Weighted clusters for a compass-type model on the square lattice, K = −1

Spins 1/2 with Pauli matrices σ = (X, Y, Z) sit on the infinite square lattice. Its 2D cell has three sites (A1 to A3), and A2(1,0) is A2 shifted by (1,0) cells. Each cell's six bonds are equivalent, with K = −1: x-bonds A1–A2, A1–A2(1,0); y-bonds A1–A3(0,1), A1–A3(1,1); z-bonds A2–A3, A2–A3(1,0).
H = Σ K σᵞᵢσᵞⱼ counts each bond once. Here γ is the bond's own axis. Bound the ground-state energy per site, e.

Bounds are rounded outwards (lower ones down, upper ones up). Unless stated otherwise, gaps and percentages come from the printed numbers.

Let k be the mean of ⟨σᵞσᵞ⟩ over the bonds. Then e = −2k. A symmetry that permutes the bonds' axes permutes X, Y and Z with them, by a rotation that includes time reversal if the permutation is odd. A site's half of its bonds splits by axis into anticommuting sums, with norms (1, 1) at A1. Their squares add, so e ≥ −√(1² + 1²) ≥ −1.4143.

Any state bounds e from above. These repeat a unit along the given cell vectors, perhaps with commuting or disjoint gates on top, so that interval arithmetic can evaluate them on the infinite lattice.
optimized unit | repeated by | e ≤
three unentangled spins | (1,0) (0,1) | −1 + 10⁻⁶
three spins with 6 commuting gates exp(−iθSᶻSᶻ), one a bond, in local axes | (1,0) (0,1) | −1.0790
one 15-site cluster | (3,−1) (2,1) | −1.0785
one 15-site cluster joined by three 4-site and one 3-site gate | (3,−2) (1,1) | −1.0982

For Anderson's cluster bound, spread one cell's total coupling, −6 for k, over the matching terms in a cluster, to make an operator W. Averaged over its symmetry copies, ⟨W⟩ = 3e in the ground state, so e ≥ λ/3 for its lowest eigenvalue λ. The weights can be tuned, and other terms added with weights that cancel over equivalent places, since neither changes that average. These are six of 47 clusters tried with tuned weights, each the best trade-off of bound and simplicity in its size range, except III, picked as a weaker contrast:
I, A1 with two of its four neighbours: A1, A2, A3(0,1)
II, A1 with its four neighbours and two further sites: A1, A2, A2(1,0), A3(0,1), A3(1,1), A2(0,1), A3(1,0)
III, a square with four of its eight neighbours: A1, A2, A1(−1,0), A3(0,1), A3, A2(0,1), A3(1,0), A2(−1,1)
IV, A1 with its four neighbours and four further sites: A1, A2, A2(1,0), A3(0,1), A3(1,1), A1(1,0), A1(−1,0), A2(0,1), A3(1,0)
V, A1 with its four neighbours and six further sites: A1, A2, A2(1,0), A3(0,1), A3(1,1), A1(1,0), A1(−1,0), A3, A2(1,1), A2(−1,1), A3(2,0)
VI, a bond with its six neighbours and four further sites: A1, A2, A1(−1,0), A2(1,0), A3(1,0), A3(0,1), A3, A3(1,1), A1(0,−1), A2(0,1), A1(1,0), A2(−1,0)

The table has certified lower bounds on e, with the number of free weights in brackets. The gap is from a row's best bound to the best trial state's energy, relative to that energy's magnitude, 1.0982.
cluster | sites | bonds | equal weights | tuned weights | added pair terms | added four-site terms | gap | seconds
I | 3 | 2 | −1.4143 | none free | −1.4143 (1) | not run | 29% | <0.1
II | 7 | 8 | −1.3382 | −1.2621 (1) | −1.2248 (9) | −1.2248 (23) | 12% | 0.5
III | 8 | 8 | −1.3661 | −1.3334 (1) | −1.2143 (12) | −1.2123 (46) | 10% | 0.8
IV | 9 | 12 | −1.2564 | −1.2414 (2) | −1.1996 (18) | not run | 9.2% | 0.5
V | 11 | 12 | −1.2564 | −1.2414 (2) | −1.1921 (26) | not run | 8.6% | 7
VI | 12 | 17 | −1.2498 | −1.2191 (8) | −1.1833 (76)* | not run | 7.7% | 48
A * marks a search that stopped early. On VI, tuned weights close 20% of the gap from −1.2498 and added pair terms 24%.

Number the sites of VI from 1 to 12. Each row's terms share its weight evenly.
for | terms | equal weight | mean in a ground state of that W | tuned weight
k | 1–2 | −6/17 | 0.698 | −0.84
k | 1–4, 2–3 | −12/17 | 0.754 | −0.93
k | 1–6, 2–5 | −12/17 | 0.443 | −1.05
k | 1–8, 2–7 | −12/17 | 0.454 | −1.03
k | 3–6, 4–5 | −12/17 | 0.418 | −0.68
k | 3–12, 4–11 | −12/17 | 0.784 | −0.26
k | 5–9, 6–10 | −12/17 | 0.811 | −0.55
k | 7–9, 8–10 | −12/17 | 0.771 | −0.4
k | 7–12, 8–11 | −12/17 | 0.527 | −0.26
Equal weights let k be 0.418 on 3–6 but 0.811 on the equivalent 5–9. Tuning gives these two terms the weights −0.34 and −0.28, and both means become 0.610 in a mixture of the tuned W's lowest states. With these rounded weights, interval Cholesky factorization proves W ≥ −3.6571, so e ≥ −1.2191.

That optimum still tells apart operators that the lattice makes equivalent. Added terms equalize the sets (a) and (b) in turn, each the best of up to four tried, using seven of the 68 further free weights.
set | added terms | mean just before its turn | weight
(a) | X₂X₄, X₁X₃ | 0.564 | 0.52
(a) | Y₁Y₃, Z₂Z₄ | 0.481 | −0.4
(a) | X₁X₁₁, X₂X₁₂ | 0.506 | −0.39
(a) | Y₁Y₁₁, Z₂Z₁₂ | 0.462 | −0.36
(a) | Y₅Y₇, Z₆Z₈ | 0.483 | −0.15
(a) | Y₆Y₈, Z₅Z₇ | 0.637 | 0.78
(b) | Y₂Y₄, Z₁Z₃ | −0.060 | 0.04
(b) | Y₂Y₁₂, Z₁Z₁₁ | −0.079 | −0.26
(b) | X₆X₈, X₅X₇ | −0.031 | 0.22
The nine earlier weights are now −1.4, −1.33, −1.42, −1.41, −0.16, −0.06, −0.11, −0.07, −0.04. With this rounding, W ≥ −3.5561, so e ≥ −1.1854, a gain of 0.0337. With unrounded weights, the two steps bring 92% and 8% of the gain. The table's −1.1833 comes from a separate certificate, with all 76 free weights tuned to seven decimals.

The best lower bound is the table's entry for VI with added pair terms, whose certificate isn't printed. So −1.1833 ≤ e ≤ −1.0982, which is 0.0982 to 0.1833 below the unentangled state's −1. Diagonalizing 12 sites with periods (3,−1) (1,1) gives an uncertified −1.1163.